Three lower bounds compared for a Coulomb-plus-quadratic potential in two dimensions

(a) A particle in two dimensions has H = −∇² + V with V = r² − 1/r (ħ²/2m = 1). E₀ is its lowest energy with angular momentum ℓ = 1. Bound E₀ by a solvable potential, by a factorization and by Temple's inequality.
(b) As in (a), with V = r² − 6/r.

Bounds are rounded outwards (lower ones down, upper ones up), and energy variances are rounded up. Gaps, percentages and ratios of misses come from the rounded numbers as printed.

(a) Writing ψ = re^(iθ)f(r) makes f a radial function in 4 dimensions, with ∇²f = f″ + 3f′/r and weight r³.

The isotonic potential V₀ = r² − 7/(16r²) has levels eₙ = 4n + 7/2. Since
  r²(V − V₀ + 4/7) = 4r²/7 − r + 7/16 = (4/7)(r − 7/8)² ≥ 0
min–max gives E₀ ≥ 7/2 − 4/7 = 41/14.

For real W(r), integrating ‖f′ + Wf‖² by parts gives H = A†A + U, with A = d/dr + W and U = V + div W − W², where div W = W′ + 3W/r (it is enough to treat f that vanish near r = 0). As A†A ≥ 0, E₀ ≥ inf U, and a number lies under U if the difference can be written with no negative term. With W = br + a, U = (1 − b²)r² − 2abr + 4b − a² + (3a − 1)/r, and inf U is largest near a = 0.333 and b = 0.882. For W = 7r/8 + 1/3,
  div W = 7/2 + 1/r and W² = 49r²/64 + 7r/12 + 1/9
  U = 15r²/64 − 7r/12 + 61/18
  U − 817/270 = 15r²/64 − 7r/12 + 49/135 = (15/64)(r − 56/45)² ≥ 0
so E₀ ≥ 817/270 > 3.025.

Let E₁ be the next level in this sector. With the same comparison to V₀ = r² − 7/(16r²), min–max gives E₁ ≥ 15/2 − 4/7 = 97/14 > 27/4. If E₁ ≥ ρ, then (H − E₀)(H − ρ) ≥ 0, so a state of mean energy η < ρ and variance σ² gives Temple's bounds η − σ²/(ρ − η) ≤ E₀ ≤ η.

For f = (1 + 2r)φ with φ = e^(−2r), (H − 3)f = (2r³ + r² − 14r + 11 − 1/r)φ. Averaging over the normalized φ², ⟨rⁿ⁺¹⟩/⟨rⁿ⟩ = (n + 4)/4, so ⟨1/r²⟩ = 8/3, ⟨1/r⟩ = 4/3, ⟨r⟩ = 1, ⟨r²⟩ = 5/4, ⟨r³⟩ = 15/8, ⟨r⁴⟩ = 105/32, ⟨r⁵⟩ = 105/16 and ⟨r⁶⟩ = 945/64. Then
  ‖f‖² = ⟨4r² + 4r + 1⟩ = 5 + 4 + 1 = 10
  (f, (H − 3)f) = ⟨4r⁴ + 4r³ − 27r² + 8r + 9 − 1/r⟩ = 105/8 + 15/2 − 135/4 + 8 + 9 − 4/3 = 61/24
  ‖(H − 3)f‖² = ⟨4r⁶ + 4r⁵ − 55r⁴ + 16r³ + 214r² − 310r + 149 − 22/r + 1/r²⟩ = 945/16 + 105/4 − 5775/32 + 30 + 535/2 − 310 + 149 − 88/3 + 8/3 = 1409/96
so η = 3 + (61/24)/10 = 781/240 and σ² = (1409/96)/10 − (61/240)² < 1.41. Thus E₀ ≥ 781/240 − 1.41/(27/4 − 781/240) > 2.850.

So 3.025 ≤ E₀ ≤ 3.255, a gap of 10% of the kinetic energy (2.26). Numerically (uncertified) E₀ ≈ 3.0789. On the same scale the lower bounds 2.928, 3.025 and 2.850 miss it by 6.7%, 2.4% and 10%, and the upper by 7.8%. Here the factorization comes 0.1509/0.0539 ≈ 2.8 times closer than the solvable potential.

(b) The Coulomb potential V₀ = −7/r has levels eₙ = −49/(2n + 3)². Since
  r(V − V₀ − 15/8) = r³ − 15r/8 + 1 = r(r − 3/4)² + (3/2)(r − 13/16)² + 5/512 ≥ 0
min–max gives E₀ ≥ −49/9 + 15/8 = −257/72.

With W = kr + b + a/r, U = (1 − k²)r² − 2bkr − 2ak − b² + 4k + (−2ab + 3b − 6)/r + (2a − a²)/r², and inf U is largest near a = 0.0304, b = 1.86 and k = 0.511. For W = r/2 + 15/8 + 1/(40r),
  div W = 2 + 45/(8r) + 1/(20r²) and W² = r²/4 + 15r/8 + 1133/320 + 3/(32r) + 1/(1600r²)
  U = 3r²/4 − 15r/8 − 493/320 − 15/(32r) + 79/(1600r²)
  r²(U + 247/80) = 3r⁴/4 − 15r³/8 + 99r²/64 − 15r/32 + 79/1600 = (3/4)(r − 1)²(r − 1/4)² + 1/400 ≥ 0
so E₀ ≥ −247/80 > −3.088.

The Coulomb potential V₀ = −9/r has levels eₙ = −81/(2n + 3)². Since
  r(V − V₀ − 27/7) = r³ − 27r/7 + 3 = r(r − 1)² + 2(r − 17/14)² + 5/98 ≥ 0
min–max gives E₁ ≥ −81/25 + 27/7 = 108/175 > 1/2.

For f = (1 + 4r/3)φ with φ = e^(−3r), (H + 3)f = (4r³/3 + r² − 8r + 6 − 1/r)φ. Averaging over the normalized φ², ⟨rⁿ⁺¹⟩/⟨rⁿ⟩ = (n + 4)/6, so ⟨1/r²⟩ = 6, ⟨1/r⟩ = 2, ⟨r⟩ = 2/3, ⟨r²⟩ = 5/9, ⟨r³⟩ = 5/9, ⟨r⁴⟩ = 35/54, ⟨r⁵⟩ = 70/81 and ⟨r⁶⟩ = 35/27. Then
  ‖f‖² = ⟨16r²/9 + 8r/3 + 1⟩ = 80/81 + 16/9 + 1 = 305/81
  (f, (H + 3)f) = ⟨16r⁴/9 + 8r³/3 − 29r²/3 + 14/3 − 1/r⟩ = 280/243 + 40/27 − 145/27 + 14/3 − 2 = −17/243
  ‖(H + 3)f‖² = ⟨16r⁶/9 + 8r⁵/3 − 61r⁴/3 + 220r²/3 − 98r + 52 − 12/r + 1/r²⟩ = 560/243 + 560/243 − 2135/162 + 1100/27 − 196/3 + 52 − 24 + 6 = 407/486
so η = −3 + (−17/243)/(305/81) = −2762/915 and σ² = (407/486)/(305/81) − (17/915)² < 0.223. Thus E₀ ≥ −2762/915 − 0.223/(1/2 + 2762/915) > −3.082.

So −3.082 ≤ E₀ ≤ −3.018, a gap of 1.2% of the kinetic energy (5.49). Numerically (uncertified) E₀ ≈ −3.0279. On the same scale the lower bounds −3.570, −3.088 and −3.082 miss it by 9.9%, 1.1% and 0.99%, and the upper by 0.18%. Here Temple's inequality comes 0.0601/0.0541 ≈ 1.1 times closer than the factorization.